Moment hierarchy for the spin-3/2 Heisenberg model on the rhombus-decorated simple cubic lattice

Spins 3/2 sit on the infinite simple cubic lattice with every bond replaced by two paths of two bonds. Its 3D cell has seven sites (A, B1 to B6), and B1(0,1,0) is B1 shifted by (0,1,0) cells. Each cell's twelve bonds are equivalent, with J = 1: A–B1, A–B1(0,1,0), A–B2, A–B2(0,0,−1), A–B3, A–B3(−1,0,0), A–B4, A–B4(0,−1,0), A–B5, A–B5(0,0,1), A–B6, A–B6(1,0,0).
H = Σ J Sᵢ·Sⱼ counts each bond once, with ħ = 1. Bound the ground-state energy per site, e.

Bounds and proved ranges are rounded outwards (lower ends down, upper ends up). Gaps and percentages come from the printed numbers.

Let c be the mean of ⟨S·S⟩ over the bonds. Then e = (12/7)c. Squares give a first bound. Their four-spin terms cancel by S×S = iS, and an unbonded pair is given its extreme S·S.
Let S be A's spin, and L the sum over B1, B1(0,1,0), B2, B2(0,0,−1), B3, B3(−1,0,0), B4, B4(0,−1,0), B5, B5(0,0,1), B6, B6(1,0,0). For U = −19S − 1.5 L + iS×L and V = 28.5 + S·L,
  0 ≤ U†·U + V² = 2166 + 148S·L + 6L².
On average S·L = 12c and L² ≤ 342, so 1776c ≥ −4218.
Multiplying by 9653/10000000 gives e ≥ −4.07164 + R, with the remainder R = −0.00009 c (rounded away from zero). Since c ≤ 9/4, R ≥ −0.00021. So e ≥ −4.0719.

Any state bounds e from above. These repeat a unit along the given cell vectors, perhaps with commuting or disjoint gates on top, so that interval arithmetic can evaluate them on the infinite lattice.
optimized unit | repeated by | e ≤
seven unentangled spins | (1,0,0) (0,1,0) (0,0,1) | −3.8571
seven spins with 12 commuting gates exp(−iθSᶻSᶻ), one a bond, in local axes | (1,0,0) (0,1,0) (0,0,1) | −4.0451
one 8-site and one 6-site cluster | (1,0,0) (0,1,0) (0,0,2) | −3.9548
one 8-site and one 6-site cluster joined by two 2-site gates | (1,0,0) (0,1,1) (0,1,−1) | −3.9716

The matrix ⟨P†Q⟩ over any list of operators is positive semidefinite in every state. A ground state averaged over symmetries keeps its energy, so entries can be equated under translations and 96 point operations, and many vanish or coincide by spin symmetries and time reversal. Optimizing over the remaining entries, or moments, is a semidefinite program, whose dual certificate is verified in interval arithmetic. Lists are centred on A and B1, with 1 included, and reach is the sum of an operator's sites' distances from the centre, in bonds. For example, with A, B1, B2 as sites 0 to 2, the matrix's real part, summed over components, includes
P \ Q | S₀ | S₁ | S₂ | iS₀×S₁ | iS₀×S₂
S₀ | 15/4 | c | c | −c | −c
S₁ | c | 15/4 | ⟨S₁·S₂⟩ | c | 0
S₂ | c | ⟨S₁·S₂⟩ | 15/4 | 0 | c
iS₀×S₁ | −c | c | 0 | 225/16 − c − ⟨(S₀·S₁)²⟩ | (15/4)⟨S₁·S₂⟩ − Re⟨(S₀·S₁)(S₀·S₂)⟩
iS₀×S₂ | −c | 0 | c | (15/4)⟨S₁·S₂⟩ − Re⟨(S₀·S₁)(S₀·S₂)⟩ | 225/16 − c − ⟨(S₀·S₂)²⟩

rung | operators added (how many at each centre) | moments | e ≥ | relative gap to −4.0451 | seconds
1 | Sᵢ to reach 1 (13+3) | 7 | −6.4286 | 59% | <0.1
2 | Sᵢ to reach 4 (97+126) | 86 | −6.4286 | 59% | 0.3
3 | Sᵢ·Sⱼ on bonds to reach 7 (144+144) | 220 | −6.4286 | 59% | 0.6
4 | Sᵢ×Sⱼ on bonds to reach 5 (84+44) | 337 | −4.2789 | 5.8% | 2
5 | rank-2 SᵢSⱼ on bonds to reach 7 (144+144) | 473 | −4.2789 | 5.8% | 3
6 | products of spins two steps apart to reach 2 (216+66) | 1276 | −4.0594 | 0.35% | 8
7 | Sᵢ·Sⱼ on bonds to reach 9 (300+228); rank-2 SᵢSⱼ on bonds to reach 9 (300+228); three-spin products to reach 4 (336+96) | 2991 | −4.0582 | 0.32% | 56
Rank 2 is the symmetric traceless part of the tensor product, and pairs two steps apart get all three products. Three-spin products live on connected triples, as Sᵢ(Sⱼ·Sₖ) and Sᵢ·(Sⱼ×Sₖ). The levels of a twelve-arm star require 12c ≥ −28.5, but rungs 1, 2, 3, 4 and 5 have −45.000, −45.000, −45.000, −29.952 and −29.952. Rung 6 has −28.416. Here and below, a list inherits the bound of any list that it contains, where that is higher than its own solve gave.

Starting from rung 6's −4.0594, each group of operators is either dropped or extended by one shell, and the extensions' gains were used to choose rung 7:
operators | e ≥ if dropped | next reach (how many) | moments | e ≥ if extended
Sᵢ | −5.3786 | 5 (253+152) | 1332 | −4.0594
Sᵢ·Sⱼ on bonds | −4.3117 | 9 (300+228) | 1540 | −4.0594
Sᵢ×Sⱼ on bonds | −4.3445 | 7 (144+144) | 1276 | −4.0594
rank-2 SᵢSⱼ on bonds | −4.0595 | 9 (300+228) | 2056 | −4.0594
products of spins two steps apart | −4.2789 | 4 (576+426) | 2767 | −4.0594
three-spin products | absent | 2 (264+4) | 1620 | −4.0588
Dropping Sᵢ costs most, 1.3192 or 9225% of that rung's gap. Of the extensions that were run, that of three-spin products gains most, 0.0006 or 4.2% of that rung's gap.

Rung 7 raises the −4.0719 worked out above to −4.0582, with a separate certificate that isn't printed. So −4.0582 ≤ e ≤ −4.0451, which is 0.1880 to 0.2011 below the unentangled state's −3.8571. Quantum Monte Carlo on 1512 sites at temperature 1/20 gives an uncertified −4.0588 ± 0.0008, which is 0.0006 below the lower bound, but within its error of it. Minimizing and maximizing a mean under rung 6 and e ≤ −4.0451 bounds it too.
symmetry-averaged mean | rung 7, uncertified | proved range
S·S on A–A(1,0,0) (2 steps) | 2.074 | 1.948 to 2.168
S·S on A–B1(1,0,0) (3 steps) | −2.127 | −2.207 to −2.029
S·S on A–B1(0,−1,0) (3 steps) | −2.127 | −2.233 to −1.991
S·S on A–A(1,1,0) (4 steps) | 2.042 | 1.826 to 2.225
S·S on A–A(2,0,0) (4 steps) | 2.042 | ≥ 1.677 (valid, but the solve stopped short)